Bounds on the lowest ²A₁ and ⁴B₂ levels of LiHeH₂⁴⁺ (T shape, R = 1.25 bohr)

Three electrons move in the continuum around fixed nuclei: H(1), H(2) and He are each a distance R from Li, with H(1) and H(2) opposite and He at right angles to them, where R = 1.25. In atomic units Ĥ = h₁ + h₂ + h₃ + 1/r₁₂ + 1/r₁₃ + 1/r₂₃, with h = −∇²/2 − 3/r_Li − 1/r_H(1) − 1/r_H(2) − 2/r_He. Energies omit the nuclear repulsion, 2·3/1.25 + 6/1.25 + 2·2/1.7678 + 1/2.5 ≈ 12.263. The point group is C2v, with Li at (0, 0, −0.36), H(1) at (0, 1.25, −0.36), H(2) at (0, −1.25, −0.36) and He at (0, 0, 0.89). In each of the sectors ²A₁ (totally symmetric) and ⁴B₂ (transforming like y), the levels are E₀ ≤ E₁ ≤ …, with each multiplet counted once. Enclose E₀.

Bounds are rounded outwards (lower ones and ρ down, upper ones up). Percentage gaps come from the printed numbers.

The simplest bound unites the centres. With the hydrogen-like g_A = −∇²/2 − 7/r_A, h = (3/7)g_Li + (1/7)g_H(1) + (1/7)g_H(2) + (2/7)g_He, so dropping the repulsion and filling each g's shells gives at least −55.125 for doublets (1s² 2s) and −36.75 for quartets (1s 2s 2p). The states of h below −1.09 are counted by the eigenvalues above 1 of its Birman–Schwinger kernel. Expanding that in 2024 Sturmians, with a bound on the rest, shows that eigenvalue number 31 is at most 0.98, so there are only 30: 13×a₁ + 7×b₂ + 7×b₁ + 3×a₂. Gaussian orbitals |i⟩ approximate those, and 4×a₁ + 2×b₂ + 2×b₁ + a₂ more allow for correlation. Bounds on their residuals prove h ≥ Σ eᵢ|i⟩⟨i| − 1.09(1 − P), where P projects on all 39. These are the main ones used below, with their radius about the centre of charge, their mean inverse distance from each kind of centre (which shows where they sit) and their e:

orbital | √⟨r²⟩ | ⟨1/r_Li⟩ | ⟨1/r_H(1)⟩ | ⟨1/r_He⟩ | e
1a₁ | 0.652 | 2.92 | 0.80 | 0.89 | −7.763
2a₁ | 1.07 | 1.08 | 0.60 | 2.11 | −5.229
1b₂ | 1.28 | 0.97 | 1.00 | 0.70 | −4.217
1b₁ | 1.29 | 0.97 | 0.64 | 0.75 | −3.660
3a₁ | 1.6 | 0.99 | 0.91 | 0.58 | −3.515
4a₁ | 1.6 | 0.87 | 0.67 | 0.81 | −2.889
2b₂ | 1.8 | 0.65 | 0.63 | 0.74 | −2.606
1a₂ | 2.0 | 0.61 | 0.59 | 0.53 | −2.336
3b₂ | 2.5 | 0.59 | 0.55 | 0.47 | −2.133

Without repulsion a configuration has its bare energy, the sum of its e. Bazley's projection restores part of the repulsion: by Cauchy–Schwarz, 1/r₁₂ is at least the operator that is (Q r₁₂ Q)⁻¹ on a set Q of orbital pairs and 0 elsewhere. One use of it is to split Ĥ into pairs, as half the sum of hᵢ + hⱼ + 2/rᵢⱼ. Each term is then above −11.443 (³A₁) as a triplet and −12.641 (¹A₁) as a singlet. That gives (3/4)(−11.443 − 12.641) ≥ −18.063 for doublets, which have on average 3/2 pairs of each kind, and (3/2)(−11.443) ≥ −17.165 for quartets, whose three pairs are all triplets. With the three projected repulsions kept together, a state with an electron outside P is only known to lie above the other two electrons' bound plus that electron's −1.09. That is a ceiling on the bounds, at −13.983 − 1.09 = −15.073 for doublets and −12.202 − 1.09 = −13.292 for quartets. With all pairs in Q, the sectors with the lowest bounds are:

sector | lowest configuration | bare | configurations | E₀ ≥
²A₁ | (1a₁)² 2a₁ | −7.763 − 7.763 − 5.229 = −20.755 | 5306 | −17.545
²B₂ | (1a₁)² 1b₂ | −7.763 − 7.763 − 4.217 = −19.743 | 4938 | −16.631
²B₁ | (1a₁)² 1b₁ | −7.763 − 7.763 − 3.660 = −19.186 | 4938 | −16.103
²A₂ | (1a₁)² 1a₂ | −7.763 − 7.763 − 2.336 = −17.862 | 4578 | −15.271
⁴B₂ | 1a₁ 2a₁ 1b₂ | −7.763 − 5.229 − 4.217 = −17.209 | 2298 | −14.998
⁴A₁ | 1a₁ 2a₁ 3a₁ | −7.763 − 5.229 − 3.515 = −16.507 | 2330 | −14.490
⁴B₁ | 1a₁ 2a₁ 1b₁ | −7.763 − 5.229 − 3.660 = −16.652 | 2298 | −14.431
⁴A₂ | 1a₁ 1b₂ 1b₁ | −7.763 − 4.217 − 3.660 = −15.640 | 2213 | −13.527

The next bare energies in ²A₁ are (1a₁)² 3a₁ at −19.041, (1a₁)² 4a₁ at −18.415 and 1a₁ (2a₁)² at −18.221. The next bare energies in ⁴B₂ are 1a₁ 2a₁ 2b₂ at −15.598, 1a₁ 1b₂ 3a₁ at −15.495 and 1a₁ 2a₁ 3b₂ at −15.125. With Q limited to pairs of the lowest orbitals (40 s in all), the ceiling and the first two levels' bounds are:

orbitals | ²A₁ ceiling | E₀ ≥ | E₁ ≥ | ⁴B₂ ceiling | E₀ ≥ | E₁ ≥
2 | −15.254 | −17.848 | −17.680 | −13.358 | −16.486 | −15.497
3 | −15.248 | −17.843 | −17.674 | −13.358 | −15.155 | −14.875
4 | −15.244 | −17.838 | −17.670 | −13.358 | −15.155 | −14.875
6 | −15.201 | −17.776 | −16.519 | −13.341 | −15.128 | −14.858
9 | −15.199 | −17.769 | −16.470 | −13.340 | −15.109 | −14.384
13 | −15.188 | −17.733 | −16.304 | −13.328 | −15.073 | −13.890
30 | −15.169 | −17.699 | −16.260 | −13.319 | −15.053 | −13.723
34 | −15.148 | −17.660 | −16.228 | −13.312 | −15.025 | −13.703
39 | −15.073 | −17.545 | −16.126 | −13.292 | −14.998 | −13.682

For a normalized ψ of K symmetrized correlated Gaussians, λ = ⟨Ĥ⟩ is an upper bound and r = (Ĥ − λ)ψ is the residual. If λ < ρ ≤ E₁, then (Ĥ − E₀)(Ĥ − ρ) ≥ 0, which gives Temple's E₀ ≥ λ − ‖r‖²/(ρ − λ). Even with half its kinetic energy, h is certified to stay above −13.2. So with T the electrons' kinetic energy and any s > 0, Ĥ + c ≥ (T + s)/2 for c = 39.6 + s/2. Dividing the product by Ĥ + c discounts the residual's short wavelengths, and gives the weighted bound E₀ ≥ λ − μ(ρ + c)/(ρ − λ) for a certified μ ≥ 2⟨r|(T + s)⁻¹|r⟩. Both norms are rounded up far enough to cover the rounding of λ.

²A₁ has ρ = −16.126, s = 10 and c = 44.6:

K | λ | ‖r‖² | μ | Temple's bound | weighted bound | seconds
2 | −16.841 | 43.3 | 0.671 | −77.5 | −43.563 | 0.2
4 | −17.164 | 31.5 | 0.273 | −47.6 | −24.653 | 0.4
8 | −17.268 | 24.8 | 0.149 | −39.0 | −20.984 | 1
16 | −17.331 | 16.5 | 0.0703 | −31.1 | −18.993 | 2.5
32 | −17.364 | 10.7 | 0.0230 | −26.01 | −17.893 | 7.8
64 | −17.373 | 6.25 | 0.00691 | −22.39 | −17.531 | 27
128 | −17.3758 | 3.63 | 0.00184 | −20.29 | −17.4178 | 99

In the last row ρ − λ = 1.2498, so the weighted bound subtracts 0.00184·28.474/1.2498 ≤ 0.0420.

⁴B₂ has ρ = −13.682, s = 10 and c = 44.6:

K | λ | ‖r‖² | μ | Temple's bound | weighted bound | seconds
2 | −14.443 | 30.6 | 0.600 | −54.7 | −38.820 | 0.2
4 | −14.740 | 22.7 | 0.242 | −36.2 | −21.812 | 0.4
8 | −14.852 | 19.1 | 0.130 | −31.2 | −18.288 | 0.9
16 | −14.917 | 11.7 | 0.0555 | −24.40 | −16.307 | 2.3
32 | −14.941 | 7.37 | 0.0187 | −20.80 | −15.401 | 7.2
64 | −14.949 | 4.74 | 0.00597 | −18.70 | −15.095 | 25
128 | −14.9520 | 2.43 | 0.00144 | −16.87 | −14.9871 | 95

In the last row ρ − λ = 1.2700, so the weighted bound subtracts 0.00144·30.918/1.2700 ≤ 0.0351.

Here are the lower bounds together. In brackets is each one's gap to the best upper bound, relative to the ionization energy (the ion's ground energy, from a separate trial function, less this level's upper bound: −13.866 + 17.375 = 3.509 for ²A₁) and the mean electron repulsion (2.137 for ⁴B₂).

method | ²A₁ | ⁴B₂
united centres | −55.125 (1076%) | −36.75 (1020%)
bare | −20.755 (96%) | −17.209 (106%)
pairs | −18.063 (20%) | −17.165 (104%)
Bazley, 39 orbitals | −17.545 (4.8%) | −14.998 (2.2%)
Temple | −20.29 (83%) | −16.87 (90%)
weighted | −17.4178 (1.2%) | −14.9871 (1.6%)
E₀ ∈ | [−17.4178, −17.3758] | [−14.9871, −14.9520]

⁴B₂ − ²A₁ is in [2.3887, 2.4658], and the first row whose bound on ⁴B₂ proves that order is "bare". Adding at least 12.262 for the centres puts ²A₁ above −5.156, at least 4.066 above separated ground-state Li⁺ + He⁺ + H⁺ + H⁺ (at most −(3 − 5/16)² − 2 ≤ −9.222, by a screened 1s² trial function). Adding at least 12.262 for the centres puts ⁴B₂ above −2.726, at least 4.274 above separated ground-state Li²⁺ + He⁺ + H + H⁺ (−9/2 − 2 − 1/2 = −7). The lowest doublet is ²A₁, as the same methods give ²B₂ ≥ −16.631, ²B₁ ≥ −16.103 and ²A₂ ≥ −15.271. The lowest quartet is ⁴B₂, as the same methods give ⁴A₁ ≥ −14.490, ⁴B₁ ≥ −14.431 and ⁴A₂ ≥ −13.527. The last trial functions have these means, which are not bounds (Σ runs over the electrons or their pairs, and equivalent centres are averaged):

state | kinetic energy | r₁₂ | Σ1/rᵢⱼ | Σ1/r_Li | Σ1/r_H(1) | Σ1/r_He
²A₁ | 10.113 | 1.28 | 3.130 | 6.210 | 2.178 | 3.817
⁴B₂ | 8.981 | 1.62 | 2.137 | 4.720 | 2.365 | 3.590